Four estimates tested against bounds for atoms coupled to cavities on a star with five arms

The bonds ⟨ij⟩ are 1–2, 1–3, 1–4, 1–5, 1–6. N bosonic excitations hop by −Σ t(bᵢ†bⱼ + bⱼ†bᵢ). On sites 2, 3, 4, 5 and 6 a two-level atom holds at most one, at energy δ, and elsewhere a cavity holds any number, at energy 0. On which side of the lowest eigenvalue E₀ do the usual estimates from three moments of a state φ fall?
  (a) N = 4; t = 2; δ = −3; φ is built from a configuration of lowest energy
  (b) N = 4; t = 1; δ = −2; φ is built from a configuration of lowest energy
  (c) N = 4; t = 1; δ = −8; φ is built from a configuration of lowest energy

Bounds are rounded outwards (lower ones down, upper ones up), while estimates and Ritz values are rounded to the nearest. Percentages come from the rounded numbers as printed.

(a) Use the symmetric wavefunction ψ of the N positions, labelled by the sites' occupations. A hop from a site with n bosons then carries a factor n. No off-diagonal element is positive, so by Perron–Frobenius some ground state is nonnegative and has every symmetry. Up to the site permutations (2 3 4 5 6) and (2 3), the amplitudes (with their weights) are ψ₁ on 400000 (1), ψ₂ on 310000 (20), ψ₃ on 211000 (120), ψ₄ on 111100 (240), ψ₅ on 011110 (120). The weight w counts the configurations that share an amplitude, times N!/Π nᵢ!. H is symmetric for the squared norm Σ wψ², and ⟨H⟩ = Σ wψ(Hψ)/Σ wψ². On the amplitudes, H acts as
  (Hψ)₁ = −40ψ₂
  (Hψ)₂ = −2ψ₁ − 3ψ₂ − 24ψ₃
  (Hψ)₃ = −4ψ₂ − 6ψ₃ − 12ψ₄
  (Hψ)₄ = −6ψ₃ − 9ψ₄ − 4ψ₅
  (Hψ)₅ = −8ψ₄ − 12ψ₅

φ = (0, 0, 0, 0, 1) has Hφ = (0, 0, 0, −4, −12) and H²φ = (0, 0, 48, 84, 176). Its means of H, H² and H³ are −1440/120, 21120/120, −334080/120, so its energy is η = −12, with variance σ² = 32 and third central moment κ = 96. In the span of φ and Hφ, the Ritz values are η + y ± √(y² + σ²) with y = κ/(2σ²), here −21/2 ± √(9/4 + 32) ≈ −16.352, −4.648, and φ's squared overlap with the lower state is p = [1 + y/√(y² + σ²)]/2 ≈ 0.628.

For any positive ψ, the lowest level is a weighted average of the entry-by-entry ratios Hψ/ψ, as the overlap of ψ with that nonnegative ground state shows. So the least ratio is a lower bound (Barta), while ⟨H⟩ is an upper bound. ψ = (42, 22, 13, 9, 8) gives Hψ = (−880, −462, −274, −191, −168), with ratios of about −20.95, −21, −21.08, −21.22, −21. The least gives E₀ ≥ −191/9 ≥ −21.2223, and ⟨H⟩ = (−36960 − 203280 − 427440 − 412560 − 161280)/(1764 + 9680 + 20280 + 19440 + 7680) ≤ −21.0984.

Hence −21.2223 ≤ E₀ ≤ −21.0984, a gap of 1.4% of the trial energy's depth below the best unsymmetrized configuration (at −12). Numerically (uncertified) E₀ ≈ −21.0991, so the lower bound has over 99% of the slack.

Set against that enclosure, the estimates from φ (with the Ritz values and p unrounded) are
  Weinstein, η − σ: −17.657, above E₀
  Temple, η − σ²/(β − η) with the upper Ritz value for β: −16.352, above E₀
  Davidson, which multiplies the lower Ritz value's gain on η by 2 − p: −17.971, above E₀
  connected moments, η − σ⁴/κ: −22.667, below E₀
Temple's formula has returned the lower Ritz value, an upper bound: it needs a β that is at most the second level. Weinstein's interval η ± σ always holds some level, but here not the lowest.

(b) Now
  (Hψ)₁ = −20ψ₂
  (Hψ)₂ = −ψ₁ − 2ψ₂ − 12ψ₃
  (Hψ)₃ = −2ψ₂ − 4ψ₃ − 6ψ₄
  (Hψ)₄ = −3ψ₃ − 6ψ₄ − 2ψ₅
  (Hψ)₅ = −4ψ₄ − 8ψ₅

φ = (0, 0, 0, 0, 1) has Hφ = (0, 0, 0, −2, −8) and H²φ = (0, 0, 12, 28, 72). Its means of H, H² and H³ are −960/120, 8640/120, −82560/120, so η = −8, with σ² = 8 and κ = 16. The Ritz values are −7 ± √(1 + 8) ≈ −10.000, −4.000, and p ≈ 0.667.

ψ = (53, 31, 21, 17, 18) gives Hψ = (−620, −367, −248, −201, −212), with ratios of about −11.70, −11.84, −11.81, −11.82, −11.78. The least gives E₀ ≥ −367/31 ≥ −11.8388, and ⟨H⟩ = (−32860 − 227540 − 624960 − 820080 − 457920)/(2809 + 19220 + 52920 + 69360 + 38880) ≤ −11.8094.

Hence −11.8388 ≤ E₀ ≤ −11.8094, a gap of 0.77% of the trial energy's depth below the best unsymmetrized configuration (at −8). Numerically E₀ ≈ −11.8095, so the lower bound has over 99% of the slack.

Set against that enclosure, the estimates from φ (with the Ritz values and p unrounded) are
  Weinstein: −10.828, above E₀
  Temple: −10.000, above E₀
  Davidson: −10.667, above E₀
  connected moments: −12.000, below E₀

(c) Now
  (Hψ)₁ = −20ψ₂
  (Hψ)₂ = −ψ₁ − 8ψ₂ − 12ψ₃
  (Hψ)₃ = −2ψ₂ − 16ψ₃ − 6ψ₄
  (Hψ)₄ = −3ψ₃ − 24ψ₄ − 2ψ₅
  (Hψ)₅ = −4ψ₄ − 32ψ₅

φ = (0, 0, 0, 0, 1) has Hφ = (0, 0, 0, −2, −32) and H²φ = (0, 0, 12, 112, 1032). Its means of H, H² and H³ are −3840/120, 123840/120, −4016640/120, so η = −32, with σ² = 8 and κ = 64. The Ritz values are −28 ± √(16 + 8) ≈ −32.899, −23.101, and p ≈ 0.908.

ψ = (2, 3, 5, 13, 51) gives Hψ = (−60, −86, −164, −429, −1684), with ratios of about −30, −28.67, −32.8, −33, −33.02. The least gives E₀ ≥ −1684/51 ≥ −33.0197, and ⟨H⟩ = (−120 − 5160 − 98400 − 1338480 − 10306080)/(4 + 180 + 3000 + 40560 + 312120) ≤ −33.0132.

Hence −33.0197 ≤ E₀ ≤ −33.0132, a gap of 0.64% of the trial energy's depth below the best unsymmetrized configuration (at −32). Numerically E₀ ≈ −33.01382, so the lower bound has 90% of the slack.

Set against that enclosure, the estimates from φ (with the Ritz values and p unrounded) are
  Weinstein: −34.828, below E₀
  Temple: −32.899, above E₀
  Davidson: −32.981, above E₀
  connected moments: −33.000, above E₀